Two unequal rooms joined by two doors

The hard box 0 < x < 15, 0 < y < 6 has a thin hard wall at x = 9, open for 0 < y < 1 and 2 < y < 5. Bound the lowest levels of the continuum −∇².

Bounds, including those on the lowest level's shift, are rounded outwards (lower ones down, upper ones up). Gaps, percentages and the shift come from the printed numbers.

Without the wall, the first levels are 29π²/900 = 0.3180 and 41π²/900 = 0.4496. With the doors shut, the first is 13π²/324 = 0.396003. At energy E, the mode sin qy with q = mπ/6 has κ = √(q² − E), and with unit value at the wall and zero at both ends, its slope drops there by D = κ(coth 9κ + coth 6κ).

Weinstein's method lowers the levels by relaxing ψ = 0 on the wall to the single condition ∫gψ dy = 0. Take g = 4 on (1, 1.25), 4 on (1.25, 1.75), 12 on (1.75, 2), 9 on (5, 5.25) and 2 on (5.25, 6), so that G = ∫g sin qy dy = [4 cos(q) + 8 cos(7q/4) − 12 cos(2q) + 9 cos(5q) − 7 cos(21q/4) − 2 cos(6q)]/q. At E = 0.371:

m | κ | D | G | G²/D ≤
1 | 0.311198i | −0.9725 | 5.743 | −33.91
2 | 0.8518 | 1.704 | 3.323 | 6.49
3 | 1.448 | 2.896 | 5.913 | 12.08
4 | 2.004 | 4.008 | −4.502 | 5.06
5 | 2.546 | 5.092 | −1.296 | 0.33
6 | 3.082 | 6.164 | −5.218 | 4.42
7 | 3.614 | 7.228 | 0.490 | 0.04
8 | 4.1443 | 8.289 | 2.029 | 0.50
9 | 4.673 | 9.346 | 0.949 | 0.10
10 | 5.200 | 10.40 | 1.475 | 0.21

The later terms add at most 3.62, for a total of at most −1.06. A negative total means that the constraint removes the one level below E, so λ₁ ≥ 0.371. From above, let ψ solve −∇²ψ = Eψ in each room. Across the doors it is piecewise linear, with 0 at the ends and 1 at 0.5, 5 at 2.5, 6 at 3.5 and 4 at 4.5. Its transform is F = [4 sin(q/2) − 2 sin(q) − 10 sin(2q) + 9 sin(5q/2) + 3 sin(7q/2) + 6 sin(9q/2) − 8 sin(5q)]/q². At E = 0.376:

m | κ | D | F | F²D ≤
1 | 0.31913i | −1.270 | 11.704 | −173.9
2 | 0.8489 | 1.698 | −4.071 | 28.2
3 | 1.446 | 2.892 | −4.626 | 61.9
4 | 2.0026 | 4.005 | 2.764 | 30.6
5 | 2.545 | 5.090 | 0.932 | 4.5
6 | 3.081 | 6.162 | 1.621 | 16.2
7 | 3.6135 | 7.227 | −0.069 | 0.1
8 | 4.1437 | 8.287 | −0.888 | 6.6
9 | 4.6723 | 9.345 | 0.387 | 1.4
10 | 5.200 | 10.40 | 0.090 | 0.1

The later terms add at most 19.7, for a total of at most −4.6. This has the sign of ∫|∇ψ|² − Eψ², so λ₁ ≤ 0.376. With several functions of each kind the sums become matrices, whose negative eigenvalues count the levels. The first row below starts afresh, with a constant g on each piece of wall and a single hat function in each door, and later rows subdivide these, most finely near the wall's tips.

functions g, ψ | λ₁ | λ₂ | λ₃ | λ₄ | λ₁'s gap/shift | time
2, 2 | 0.367 to 0.381 | 0.484 to 0.506 | 0.697 to 0.716 | 1.043 to 1.109 | 61% | 0.1 s
7, 7 | 0.3717 to 0.3744 | 0.4897 to 0.4939 | 0.7021 to 0.7057 | 1.061 to 1.074 | 12% | 0.2 s
14, 16 | 0.37261 to 0.37328 | 0.4911 to 0.4922 | 0.7033 to 0.7043 | 1.065 to 1.069 | 2.9% | 0.3 s
31, 35 | 0.372892 to 0.372946 | 0.4915 to 0.4917 | 0.7036 to 0.7038 | 1.066 to 1.067 | 0.23% | 0.5 s

The shift of λ₁ from the shut room is 0.02305 to 0.02312, and the table divides by the first. That is 30% of what removing the wall would give, with 67% of it open.